Two-electron density-matrix bounds for singlet AlN at 2 Å, (6e, 7o)

The bond is stretched from 1.67 to 2 Å. H is the Coulomb Hamiltonian of 6 electrons in the 7 natural orbitals of a ¹A₁ CASSCF/cc-pVDZ solution, with 7 inner orbitals (5 a₁, 1 b₁, 1 b₂) kept full. This finite model is defined by its integrals in double precision, and its lower bounds say nothing about the continuum.

Orbitals (C2v labels; main atomic weights):
1 (b₁), 2 (b₂): π; N 2p 72%, Al 3p 27%
3 (a₁): σ; Al 3s 64%, N 2p 28%
4 (a₁): mixed σ; N 2p 60%, Al 3s 23%
5 (b₁), 6 (b₂): π*; Al 3p 70%, N 2p 28%
7 (a₁): σ*; Al 3p 56%, N 2p 9%, non-valence 23%

The determinant Φ with occupations |2220000⟩ lies at −296.0892 hartree. E is H's lowest singlet eigenvalue, in millihartree (mEh) from there, and −E will be called the correlation energy. How closely does each positivity condition bound E, and what does it forbid?

Energy bounds are rounded outwards (lower ones down, upper ones up). The gaps and percentages that follow come from the printed numbers, and are rounded down where marked ≥.

⟨H⟩ is linear in the one- and two-electron density matrices (the moments), so its minimum under conditions that every state obeys is a lower bound, here certified in interval arithmetic. The minimizing moments are called the optimum. With annihilators a, occupations n = a†a and their total N, ⟨B†B⟩ ≥ 0 for any linear combination B of monomials aa (D), a†a† (Q) or a†a (G). For aaa (T1) or a†aa (T2), the three-electron terms cancel in ⟨B†B + BB†⟩ ≥ 0. The moments are spin-invariant, and obey the sum rules ⟨X(N − 6)⟩ = ⟨XS_z⟩ = 0 for X = 1 or a†a. So the 6 electrons form 6 singlet and 9 triplet pairs, and the 8 holes 10 and 18. The 209 distinct moments fill blocks of these sizes.
operators | A₁ | A₂ | B₁ | B₂
D, Q, spin 0 | 12 | 4 | 6 | 6
D, Q, spin 1 | 5 | 4 | 6 | 6
G, spin 0 | 17 | 8 | 12 | 12
G, spin 1 | 17 | 8 | 12 | 12
T1, spin 1/2 | 32 | 24 | 28 | 28
T1, spin 3/2 | 7 | 12 | 8 | 8
T2, spin 1/2 | 99 | 72 | 86 | 86
T2, spin 3/2 | 39 | 36 | 36 | 36

H couples Φ by V = 137 mEh to a function with occupations |2202000⟩ that lies Δ = 387 above it, so those two alone reach about Δ/2 − √(V² + Δ²/4) = −44. Full CI (142 ¹A₁ functions) gives a state Ψ with the leading weights |2220000⟩ 0.717, |2202000⟩ 0.043, |2111010⟩ 0.041, |1211100⟩ 0.041, |2022000⟩ 0.024, |0222000⟩ 0.024 and occupations 1.800, 1.800, 1.762, 0.321, 0.154, 0.154, 0.009. Another singlet lies only about 8.5 mEh higher, so an optimum may resemble a mixture of states more than Ψ. Ψ proves E ≤ −195.22 and is numerically exact, so a lower bound's gap to that is its own slack. Among cheaper upper bounds, CISD (30 functions) gives −154, CISDT (72 functions) gives −167 and CISDTQ (121 functions) gives −190.9.

In the ladder, Pauli caps each spin orbital at one electron. An eigenvalue is the least value of a condition's mean square over B with coefficients of norm 1, and the last column has those below −10⁻⁵ of the next two conditions, at each optimum.
conditions | E ≥ | gap | gap over −E | seconds | eigenvalues
D | −1993 | 1797.78 | 921% | 0.06 | Q −2.0, G −6.0
D+Pauli | −1666 | 1470.78 | 753% | 0.06 | Q −1.0, G −4.0
DQ | −1334 | 1138.78 | 583% | 0.09 | G −1.9, T1 −0.49
DG | −249.1 | 53.88 | 28% | 0.1 | Q −0.26, T1 −0.27
DQG | −235.3 | 40.08 | 21% | 0.1 | T1 −0.039, T2 −0.066
DQG+T1 | −224.3 | 29.08 | 15% | 0.3 | T2 −0.023
DQG+T2 | −200.66 | 5.44 | 2.8% | 0.8 | T1 −0.0013
DQG+T1+T2 | −200.61 | 5.39 | 2.8% | 1.0 | –

D alone lets orbital 4 [mixed σ] hold 2.97 electrons, and Pauli closes 18% of the D gap.

The D+Pauli optimum violates Q, for example on orbitals 3 [σ] and 4 [mixed σ]. Take B₁ = a†₄↑a†₄↓ and B₂ = a†₃↑a†₃↓.
rounded mean of | Ψ | D+Pauli
B₁†B₁ = (1−n₄↑)(1−n₄↓) = 1 − n₄↑ − n₄↓ + n₄↑n₄↓ | 0.790 | 0.856
B₂†B₂ = (1−n₃↑)(1−n₃↓) = 1 − n₃↑ − n₃↓ + n₃↑n₃↓ | 0.072 | 0.692
B₁†B₂ = a₄↓a₄↑a†₃↑a†₃↓ = a†₃↑a†₃↓a₄↓a₄↑ | −0.208 | −1.676
In the last column the cross term's size exceeds the Cauchy–Schwarz limit √(0.856×0.692) = 0.770. For B = B₁ + B₂, ⟨B†B⟩ = 0.856 + 0.692 − 2×1.676 = −1.804, against 0.446 in Ψ. In all, Q closes 23% of the D+Pauli gap. Imposing this 2×2 block alone gives E ≥ −1534, or 40% of the gain from Q. All of Q on these 2 orbitals gives E ≥ −1354, or 94% of that gain.

The DQ optimum violates G, for example on orbitals 1, 2 [π] and 5, 6 [π*]. Take B₁ = a†₂↑a₁↑ and B₂ = a†₆↓a₅↓.
rounded mean of | Ψ | DQ
B₁†B₁ = n₁↑(1−n₂↑) = n₁↑ − n₁↑n₂↑ | 0.088 | 0.048
B₂†B₂ = n₅↓(1−n₆↓) = n₅↓ − n₅↓n₆↓ | 0.067 | 0.047
B₁†B₂ = a†₁↑a₂↑a†₆↓a₅↓ = a†₁↑a†₆↓a₅↓a₂↑ | 0.026 | 0.552
In the last column the cross term's size exceeds the Cauchy–Schwarz limit √(0.048×0.047) = 0.047. For B = B₁ − B₂, ⟨B†B⟩ = 0.048 + 0.047 − 2×0.552 = −1.009, against 0.103 in Ψ. In all, G closes 96% of the DQ gap. Imposing this 2×2 block alone gives E ≥ −1329, or 0.5% of the gain from G. All of G on these 4 orbitals gives E ≥ −1123, or 19% of that gain.

The DG optimum violates Q, for example on orbitals 1, 2 [π]. Take B₁ = a†₂↑a†₂↓ and B₂ = a†₁↑a†₁↓.
rounded mean of | Ψ | DG
B₁†B₁ = (1−n₂↑)(1−n₂↓) = 1 − n₂↑ − n₂↓ + n₂↑n₂↓ | 0.062 | 0.036
B₂†B₂ = (1−n₁↑)(1−n₁↓) = 1 − n₁↑ − n₁↓ + n₁↑n₁↓ | 0.062 | 0.036
B₁†B₂ = a₂↓a₂↑a†₁↑a†₁↓ = a†₁↑a†₁↓a₂↓a₂↑ | 0.029 | −0.166
In the last column the cross term's size exceeds the Cauchy–Schwarz limit √(0.036×0.036) = 0.036. For B = B₁ + B₂, ⟨B†B⟩ = 0.036 + 0.036 − 2×0.166 = −0.260, against 0.182 in Ψ. In all, Q closes 26% of the DG gap. Imposing this 2×2 block alone gives E ≥ −247.0, or 15% of the gain from Q. All of Q on these 2 orbitals gives E ≥ −246.8, or 17% of that gain.

The DQG optimum violates T1, for example on orbitals 1, 2 [π] and 6 [π*]. For B = a₆↑a₂↑a₁↑ (braces are anticommutators), {B†, B} = n₁↑n₂↑n₆↑ + (1−n₁↑)(1−n₂↑)(1−n₆↑) = 1 − n₁↑ − n₂↑ − n₆↑ + n₁↑n₂↑ + n₁↑n₆↑ + n₂↑n₆↑ has the mean 0.011 in Ψ, but −0.007 in that optimum. In all, T1 closes 27% of the DQG gap. Imposing this inequality alone gains next to nothing. All of T1 on these 3 orbitals gains next to nothing.

The DQG optimum violates T2, for example on orbitals 1, 2 [π] and 3 [σ]. For B = a†₃↓a₂↑a₁↑, {B†, B} = n₁↑n₂↑(1−n₃↓) + (1−n₁↑)(1−n₂↑)n₃↓ = n₃↓ + n₁↑n₂↑ − n₁↑n₃↓ − n₂↑n₃↓ has the mean 0.060 in Ψ, but −0.026 in that optimum. In all, T2 closes 86% of the DQG gap. Imposing this inequality alone gives E ≥ −235.0, or 0.9% of the gain from T2. All of T2 on these 3 orbitals gives E ≥ −234.7, or 1.7% of that gain.

The DQG+T1 optimum violates T2, for example on orbitals 1, 2 [π], 4 [mixed σ] and 7 [σ*]. Take B₁ = a†₁↓a₇↑a₁↑, B₂ = a†₂↓a₇↑a₂↑ and B₃ = a†₇↓a₇↑a₄↑.
rounded mean of | Ψ | DQG+T1
{B₁†, B₁} = n₁↑(1−n₁↓)n₇↑ + (1−n₁↑)n₁↓(1−n₇↑) = n₁↓ − n₁↑n₁↓ + n₁↑n₇↑ − n₁↓n₇↑ | 0.039 | 0.141
{B₂†, B₂} = n₂↑(1−n₂↓)n₇↑ + (1−n₂↑)n₂↓(1−n₇↑) | 0.039 | 0.141
{B₃†, B₃} = n₄↑n₇↑(1−n₇↓) + (1−n₄↑)(1−n₇↑)n₇↓ | 0.001 | 0.002
{B₁†, B₂} = [n₇↑ + (1−n₇↑)]a†₁↑a†₂↓a₂↑a₁↓ = a†₁↑a†₂↓a₂↑a₁↓ | −0.010 | −0.017
{B₁†, B₃} = [n₇↑ + (1−n₇↑)]a†₁↑a†₇↓a₄↑a₁↓ = a†₁↑a†₇↓a₄↑a₁↓ | −0.001 | −0.019
{B₂†, B₃} = [n₇↑ + (1−n₇↑)]a†₂↑a†₇↓a₄↑a₂↓ = a†₂↑a†₇↓a₄↑a₂↓ | −0.001 | −0.019
For B = B₁ + B₂ + 5B₃, the last column gives ⟨B†B + BB†⟩ = 0.141 + 0.141 + 25×0.002 − 2×0.017 − 10×0.019 − 10×0.019 = −0.082, against 0.063 in Ψ. In all, T2 closes 81% of the DQG+T1 gap. Imposing this 3×3 block alone gives E ≥ −224.1, or 0.8% of the gain from T2. All of T2 on these 4 orbitals gives E ≥ −224.0, or 1.3% of that gain.

The optima's moments, here and above, are uncertified. In this selection, n with no arrow counts both spins, and S is an orbital's spin.
rounded mean of | Ψ | DQG+T1+T2 | DQG+T1 | DQG | DQ
n₁, n₂ | 1.800 | 1.712 | 1.551 | 1.475 | 1.167
n₃ | 1.762 | 1.761 | 1.771 | 1.789 | 1.087
n₄ | 0.321 | 0.470 | 0.791 | 0.926 | 0.819
n₅, n₆ | 0.154 | 0.162 | 0.145 | 0.140 | 0.833
n₇ | 0.009 | 0.022 | 0.047 | 0.055 | 0.095
a†₄↑a†₄↓a₃↓a₃↑ | −0.208 | −0.179 | −0.096 | −0.079 | −0.583
a†₅↑a†₅↓a₁↓a₁↑ | −0.161 | −0.152 | −0.142 | −0.133 | −0.162
a†₄↑a†₄↓a₁↓a₁↑ | −0.140 | −0.127 | −0.080 | −0.057 | 0.012
S₁·S₃ | −0.031 | −0.038 | −0.045 | −0.028 | 0.136
S₄·S₅ | −0.030 | −0.036 | −0.027 | −0.023 | 0.140

So −200.61 ≤ E ≤ −195.22. CISD provably holds at least 154/235.3 ≥ 65.4% of the correlation energy by DQG, and 154/200.61 ≥ 76.7% by DQG+T1+T2.